Barta's bound for the XXZ model on an 8-site fragment of the honeycomb lattice

For 8 spins 1/2, H = Σ (SᵢˣSⱼˣ + SᵢʸSⱼʸ + 0.5 SᵢᶻSⱼᶻ) over 7 bonds: 1–3, 2–3, 2–5, 3–6, 4–7, 6–7, 6–8. Bound the lowest energy E with total Sᶻ = 0, and the step from E to the lowest energy with Sᶻ = 1.

Bounds are rounded outwards (lower ones down, upper ones up) unless marked “about”, and the stars' minima are rounded down. Errors and the step's range come from the printed bounds.

Rotating the sublattice {1,2,4,6} by π about z (Marshall) makes every exchange element −1/2, so E ≥ min Hψ/ψ for any ψ > 0 on the 70 configurations with 4 spins down. If a counts antiparallel bonds, ψ = 1 has Hψ/ψ = 0.875 − 0.75a. As a is at most 7 and averages 7×2×4×4/(8×7) = 4, −4.375 ≤ E ≤ −2.125.

Take ψ = tᵃ with t = 1.29. Exchanging an antiparallel bond's spins adds −½t^(the change in a) to the diagonal energy. The worst configuration at each a:
a | configurations | down spins of the worst | Hψ/ψ
7 | 2 | {1,2,4,6} | −0.875 − ½(2t⁻¹ + 2t⁻² + 2t⁻³ + t⁻⁴) ≥ −2.898
6 | 6 | {3,4,5,6} | −0.625 − ½(2 + 4t⁻¹) ≥ −3.176
5 | 14 | {1,5,6,7} | −0.375 − ½(2t + 3) ≥ −3.165
4 | 22 | {2,3,6,7} | −0.125 − ½(2t² + 2t) ≥ −3.080
3 | 22 | {1,2,3,4} | 0.125 − ½(t⁴ + 2t) ≥ −2.550
2 | 2 | {2,4,5,7} | 0.375 − ½(2t³) ≥ −1.772
1 | 2 | {1,2,3,5} | 0.625 − ½(t⁴) ≥ −0.760
So E ≥ −3.176. Raising t worsens the row a = 5, and lowering it a = 6. Numerically, those values of a hold 29% and 35% of the true state's weight.

For comparison, a star of d bonds with Sᶻ = m has its lowest level at −Δ/4 − ½√((d+1)²/4 + (Δ² − 1)m²) if |m| ≤ (d − 1)/2, where Δ = 0.5 is the zz coupling. Its polarized states, at Δd/4, lie higher. H is the sum of the stars of 1, 2 and 3 bonds around {1,2,4,6}, with the minima −0.125 − 2/4, −0.125 − ½√(1.5² − 0.75×0.5²) and −0.125 − 4/4, so E ≥ −2×0.625 − 0.844 − 1.125 = −3.219.

The eigenvector certifies −2.80838 ≤ E ≤ −2.80837. Barta's and Rayleigh's bounds, each optimized, with parameters counted after symmetry and errors relative to that upper end:
  tᵃ (1 parameter): −3.170 (13%) and −2.611 (7.0%)
  a factor per bond (4 parameters): −2.895 (3.1%) and −2.764 (1.6%)
  + pairs at distance 2 (8 parameters): −2.846 (1.3%) and −2.782 (0.94%)
  + all pairs (12 parameters): −2.833 (0.88%) and −2.80816 (0.0075%)
Rayleigh's best t is about 1.500, and at its unrounded value Barta's bound is about −3.9.

With 3 spins down, such functions give [−2.493, −2.4494]. So by them alone the step lies between −2.493 + 2.80816 = 0.31516 and −2.4494 + 2.833 = 0.3836. That sector's eigenvector certifies [−2.45168, −2.45167], and the two eigenvectors narrow the difference to [0.35669, 0.35671].